Lehmann's bounds on four ¹A₁′ levels of He₃H₂⁶⁺ (trigonal bipyramid, R = 1.5 bohr)

Two electrons move in the continuum around fixed nuclei: H(1) and H(2) are the poles of a trigonal bipyramid with every edge R, and He(1), He(2) and He(3) go round its equator, where R = 1.5. In atomic units Ĥ = h₁ + h₂ + 1/r₁₂, with h = −∇²/2 − 1/r_H(1) − 1/r_H(2) − 2/r_He(1) − 2/r_He(2) − 2/r_He(3). Energies omit the nuclear repulsion, 6·2/1.5 + 3·4/1.5 + 1/2.449 ≈ 16.408. The point group is D3h, with H(1) at (0, 0, 1.22) and He(1) at (0.87, 0, 0) and the others placed by symmetry. In the sector ¹A₁′ (totally symmetric), the levels are E₀ ≤ E₁ ≤ …, with each multiplet counted once. Enclose the lowest few together.

Energy bounds are rounded outwards (lower ones and ρ down, upper ones up), and certified gaps are rounded up. Heights above E₀ and their percentages come from the printed bounds.

The states of h below −1.45 are counted by the eigenvalues above 1 of its Birman–Schwinger kernel. Expanding that in 1925 Sturmians, with a bound on the rest, shows that eigenvalue number 30 is at most 0.976, so there are only 29: 6×a₁′ + 6×e′ + 4×a₂″ + 3×e″ + a₂′. Gaussian orbitals |i⟩ approximate those, and 2×a₁′ + e′ + e″ more allow for correlation. Bounds on their residuals prove h ≥ Σ eᵢ|i⟩⟨i| − 1.45(1 − P), where P projects on all 35. These are the main ones used below, with their radius about the centre of charge, their mean inverse distance from each kind of centre (which shows where they sit) and their e:

orbital | √⟨r²⟩ | ⟨1/r_H(1)⟩ | ⟨1/r_He(1)⟩ | e
1a₁′ | 0.928 | 0.76 | 1.17 | −6.787
1e′ | 1.13 | 0.66 | 1.22 | −5.416
1a₂″ | 1.32 | 1.00 | 0.75 | −4.596
2a₁′ | 1.59 | 1.02 | 0.71 | −3.623
3a₁′ | 1.8 | 0.56 | 0.70 | −3.310
4a₁′ | 2.4 | 0.45 | 0.58 | −2.090
5a₁′ | 3.1 | 0.44 | 0.40 | −1.963

Without repulsion a configuration has its bare energy, the sum of its e. A state with an electron outside P is only known to lie above −6.787 − 1.45 = −8.237, a ceiling on every bound from these orbitals. Bazley's projection restores part of the repulsion: by Cauchy–Schwarz, 1/r₁₂ is at least the operator that is (Q r₁₂ Q)⁻¹ on a set Q of configurations and 0 elsewhere, so that replacement lowers every level.

Alone in Q, a configuration is lifted by 1/⟨r₁₂⟩, which is less than its true ⟨1/r₁₂⟩, while the others stay at their bare energies. The lowest few are:

sector | configuration | bare | ⟨r₁₂⟩ | bare + 1/⟨r₁₂⟩ | ⟨1/r₁₂⟩
¹A₁′ | (1a₁′)² | −6.787 − 6.787 = −13.574 | 1.209 | −12.75 | 1.06
¹A₁′ | (1e′)² | −5.416 − 5.416 = −10.832 | 1.287 | −10.05 | 1.17
¹A₁′ | 1a₁′ 2a₁′ | −6.787 − 3.623 = −10.410 | 1.712 | −9.83 | 0.742
¹A₁′ | 1a₁′ 3a₁′ | −6.787 − 3.310 = −10.097 | 1.817 | −9.55 | 0.785
¹A₁′ | (1a₂″)² | −4.596 − 4.596 = −9.192 | 1.691 | −8.60 | 0.812
¹A₁′ | 1a₁′ 4a₁′ | −6.787 − 2.090 = −8.877 | 2.388 | −8.46 | 0.555
¹A₁′ | 1a₁′ 5a₁′ | −6.787 − 1.963 = −8.750 | 3.085 | −8.43 | 0.425

That projection supplies a ρ ≤ Eₙ. Take the lowest n Ritz functions ψ of K correlated Gaussians, with upper bounds λ and residuals r = (Ĥ − λ)ψ. If their matrix of (Ĥ − x)(Ĥ − ρ) has k negative eigenvalues, then at least k levels lie between x and ρ, so Eₙ₋ₖ > x. That is Lehmann's bound. Even with half its kinetic energy, h is certified to stay above −9. So with T the electrons' kinetic energy and any s > 0, Ĥ + c ≥ (T + s)/2 for c = 18 + s/2. Dividing the product by Ĥ + c gives a weighted bound, in which (ρ + c)μ takes the place of ‖r‖² when x is near λ, for a certified μ ≥ 2⟨r|(T + s)⁻¹|r⟩. For comparison, "one by one" estimates the gap from applying that to single functions from the top down, each taking as its ρ the better of the result for the level above and Bazley's bound on it.

¹A₁′ has 8·9/2 (a₁′⊗a₁′) + 7·8/2 (e′⊗e′) + 4·5/2 (a₂″⊗a₂″) + 4·5/2 (e″⊗e″) + 1·2/2 (a₂′⊗a₂′) = 85 configurations. With Q made from the lowest orbitals:

orbitals | size of Q | E₀ ≥ | E₁ ≥ | E₂ ≥ | E₃ ≥ | E₄ ≥
1 | 1 | −12.747 | −10.832 | −10.410 | −10.097 | −9.192
3 | 2 | −12.704 | −10.410 | −10.097 | −9.978 | −9.192
4 | 3 | −12.697 | −10.410 | −10.097 | −9.977 | −8.877
5 | 5 | −12.692 | −10.097 | −9.999 | −9.770 | −8.877
8 | 10 | −12.668 | −9.974 | −9.766 | −9.483 | −8.877
13 | 16 | −12.660 | −9.961 | −9.754 | −9.475 | −8.877
18 | 28 | −12.658 | −9.956 | −9.745 | −9.460 | −8.750
29 | 59 | −12.650 | −9.945 | −9.727 | −9.442 | −8.500
31 | 74 | −12.639 | −9.935 | −9.708 | −9.418 | −8.495
35 | 85 | −12.635 | −9.921 | −9.698 | −9.415 | −8.491

Take n = 4, ρ = −8.491, s = 5 and c = 20.5. In brackets is each Ritz value's gap to its weighted lower bound, with both rounded outwards:

K | λ₀ | λ₁ | λ₂ | λ₃ | seconds
4 | −12.297 (1.916) | −9.481 (4.232) | −9.257 (4.211) | −9.058 (4.205) | 0.7
8 | −12.524 (0.400) | −9.760 (2.806) | −9.489 (1.803) | −9.176 (1.739) | 1.4
16 | −12.570 (0.136) | −9.845 (0.511) | −9.570 (0.678) | −9.331 (0.681) | 4.3
32 | −12.587 (0.031) | −9.867 (0.140) | −9.597 (0.200) | −9.356 (0.237) | 13
64 | −12.5909 (0.0049) | −9.874 (0.026) | −9.604 (0.035) | −9.363 (0.035) | 44
128 | −12.59156 (0.00078) | −9.8755 (0.0045) | −9.6057 (0.0058) | −9.3649 (0.0061) | 170

At K = 128, the certified gaps compare with the estimates from the matrix's diagonal alone:

level | ‖r‖²/(ρ − λ) | unweighted gap | μ(ρ + c)/(ρ − λ) | weighted gap | one by one
E₀ | 0.812/4.10056 ≈ 0.20 | 0.21 | 0.000264·12.009/4.10056 ≈ 0.00077 | 0.00078 | 0.0010
E₁ | 0.918/1.3845 ≈ 0.66 | 0.78 | 0.000502·12.009/1.3845 ≈ 0.0044 | 0.0045 | 0.022
E₂ | 0.775/1.1147 ≈ 0.70 | 0.63 | 0.000528·12.009/1.1147 ≈ 0.0057 | 0.0058 | 0.025
E₃ | 0.510/0.8739 ≈ 0.58 | 0.54 | 0.000441·12.009/0.8739 ≈ 0.0061 | 0.0061 | 0.0061

level | leading configurations (uncertified) | best enclosure | height above E₀
E₀ | (1a₁′)² 97% | [−12.59234, −12.59156] | —
E₁ | (1e′)² 49%, 1a₁′ 2a₁′ 47% | [−9.8800, −9.8755] | [2.71156, 2.71684] (±0.097%)
E₂ | 1a₁′ 2a₁′ 46%, (1e′)² 39% | [−9.6115, −9.6057] | [2.98006, 2.98664] (±0.11%)
E₃ | 1a₁′ 3a₁′ 85%, (1e′)² 6% | [−9.3710, −9.3649] | [3.22056, 3.22744] (±0.11%)